Exactly solvable pieces for the spin-1/2 Heisenberg model on the bilayer Cairo pentagonal lattice, J = (1, 1, 1, 1)

Spins 1/2 sit on the infinite bilayer Cairo pentagonal lattice. Its 2D cell has twelve sites (A1 to A4, B1 to B8), and B7(0,−1) is B7 shifted by (0,−1) cells. Each cell's 26 bonds form four symmetry classes:
class 1, J₁ = 1: A1–B1, A1–B2, A1–B3, A1–B7(0,−1), A2–B4, A2–B5(0,1), A2–B6, A2–B8(1,0), A3–B1(1,0), A3–B2, A3–B3(1,1), A3–B7, A4–B4, A4–B5(−1,0), A4–B6(0,−1), A4–B8 (in a layer, making separate nets)
class 2, J₂ = 1: B1–B7, B2–B3(1,0), B4–B5, B6–B8 (in a layer, making dimers)
class 3, J₃ = 1: A1–A4, A2–A3 (rungs, making dimers)
class 4, J₄ = 1: B1–B8, B2–B4, B3–B5(−1,0), B6–B7 (rungs, making dimers)
H = Σ J Sᵢ·Sⱼ counts each bond once, with ħ = 1. Bound the ground-state energy per site, e.

Decimal bounds are rounded outwards (lower ones down, upper ones up). Gaps and percentages come from the printed numbers.

Let cₖ be the mean of ⟨S·S⟩ over class k. The classes have 4/3, 1/3, 1/6 and 1/3 bonds per site, so e = (4/3)c₁ + (1/3)c₂ + (1/6)c₃ + (1/3)c₄. An operator inequality on a small piece, averaged over its symmetry copies, constrains c₁, c₂, c₃ and c₄ in any state. Minimizing e under such constraints gives a lower bound. A piece's sites are numbered as listed, and a sum of spins shares its letter with its quantum number.

Single bonds allow −3/4 ≤ c₁, c₂, c₃, c₄ ≤ 1/4, so e ≥ −13/8, with the optimum c = (−3/4, −3/4, −3/4, −3/4).

Stars.
(a) On the four-arm star {B1, A1, B7, B8, A3(−1,0)}, K = S₂+S₃+S₄+S₅ and T = S₁+K give S₁·K = (1/2)T(T+1) − (1/2)K(K+1) − 3/8, with minimum −3/2 at (K, T) = (2, 3/2) (next −1 at (1, 1/2), then 0 at (0, 1/2)). Its bonds 1–2, 1–5 (class 1), 1–3 (class 2) and 1–4 (class 4) give 2c₁ + c₂ + c₄ ≥ −3/2, which the last optimum's −3 violates.
(b) On the five-arm star {A1, A4, B1, B2, B3, B7(0,−1)}, K = S₂+…+S₆ and T = S₁+K give S₁·K = (1/2)T(T+1) − (1/2)K(K+1) − 3/8, with minimum −7/4 at (K, T) = (5/2, 2) (next −5/4 at (3/2, 1), then −3/4 at (1/2, 0)). Its bonds 1–3, 1–4, 1–5, 1–6 (class 1) and 1–2 (class 3) give 4c₁ + c₃ ≥ −7/4, which the last optimum's −15/4 violates.
By (a) and (b), e = (1/3)(2c₁ + c₂ + c₄) + (1/6)(4c₁ + c₃) ≥ −1/2 − 7/24 = −19/24, now at c = (−1/4, −1/4, −3/4, −3/4).

Complete multipartite pieces.
(c) On the square {A1, B4, A4, B2} (opposite corners first), K = S₁+S₂, L = S₃+S₄ and T = K+L give K·L = (1/2)T(T+1) − (1/2)L(L+1) − (1/2)K(K+1), with minimum −2 at (K, L, T) = (1, 1, 0) (next −1 at (1, 1, 1)). Its bonds 1–4, 2–3 (class 1), 1–3 (class 3) and 2–4 (class 4) give 2c₁ + c₃ + c₄ ≥ −2, which the last optimum's −2 just meets.
They gain nothing, as c = (−1/4, −1/4, −3/4, −3/4) still satisfies both inequalities kept for these pieces. The other is 2c₂ + 2c₄ ≥ −2, from equal weights on the square {B1, B6, B7, B8} (opposite corners first).

Trial states give upper bounds.
Point the spins in a plane, with A1 at 0°, A2 at 90°, A3 at 270°, A4 at 180°, B1 at 225°, B2 at 135°, B3 at 135°, B4 at 315°, B5 at 135°, B6 at 225°, B7 at 45°, B8 at 45°, and turn them by 180° and 180° per cell along the two axes. Then c₁ = (1/4)cos 135°, c₂ = (1/4)cos 180°, c₃ = (1/4)cos 180° and c₄ = (1/4)cos 180°, so e ≤ −0.4440.
Put A2, A4, B1, B2, B3 and B7 down and A1, A3, B4, B5, B6 and B8 up in every cell. Then 16 of 16, 0 of 4, 2 of 2 and 4 of 4 bonds are antiparallel, so c = (−1/4, 1/4, −1/4, −1/4) and e ≤ −3/8 = −0.375.
On each antiparallel bond, with i up and j down, now apply exp(−2iθ SˣᵢSʸⱼ), and write s = sin θ, u = cos θ. These gates commute, and a partner of spin S shortens a site's mean spin by u^(2S). Summing 2S over a site's partners gives m = 5 (A1, A2, A3, A4) and 3 (B1, B2, B3, B4, B5, B6, B7, B8). With g = uᵐ⁻¹, a gated bond's ⟨S·S⟩ is multiplied by gᵢgⱼ + s(gᵢ + gⱼ), and any other's by u^(2S) for each partner that its ends don't share:
  c₁ = −(1/4)u⁶ − (1/4)su² − (1/4)su⁴
  c₂ = (1/4)u⁶
  c₃ = −(1/4)u⁸ − (1/2)su⁴
  c₄ = −(1/4)u⁴ − (1/2)su²
At s = 0.31, c ≈ (−0.3180, 0.1846, −0.2935, −0.3444) and e ≤ −0.5261.
Or isolate the squares {A1, B8, A4, B1}, {A2, B7, A3, B6} and {B2, B5, B4, B3(1,0)}, repeated in every cell. Rotation-averaged ground states make all other bonds vanish. On {A1, B8, A4, B1}, the levels are those of (c). So e ≤ (−3 × 2)/12 = −1/2 = −0.5.

Each row keeps the pieces above it, except in the last column. Gaps run from the exact fractions above to the −0.5261 of the gated state, relative to its magnitude.
pieces added | inequalities kept for these pieces (the strongest for each left side) | e ≥ | gap | e ≥ from these and single bonds
single bonds | 8 | −1.6250 | 209% | −1.6250
stars | 12 | −0.7917 | 50% | −0.7917
complete multipartite pieces | 2 | −0.7917 | 50% | −1.3750
The last column also rests on:
  for complete multipartite pieces, e = c₁ + (1/6)c₂ + (1/6)(2c₁ + c₃ + c₄) + (1/12)(2c₂ + 2c₄) ≥ −3/4 − 1/8 − 1/3 − 1/6 = −11/8
Of the inequalities kept in all rows together, ten aren't printed above, as no bound in the table needs them.

So −0.7917 ≤ e ≤ −0.5261. The gated state leaves slack 0.7042 in (a) and 0.1845 in (b). Multiplied by 1/3 and 1/6, that is 88% and 12% of the gap of 0.2656. With e ≤ −0.5261, single bonds and the lettered inequalities force −0.500 ≤ c₁ ≤ 0.075.

Varying J₂ alone also uses:
  2c₁ + c₄ ≥ −5/4, from equal weights on the three-arm star {B1, A1, B8, A3(−1,0)}
The bound is then a broken line:
J₂ | optimal c | e ≥
0 to 1 | (−1/4, −1/4, −3/4, −3/4) | −17/24 − (1/12)J₂
1 to 2 | (−1/4, −3/4, −3/4, −1/4) | −13/24 − (1/4)J₂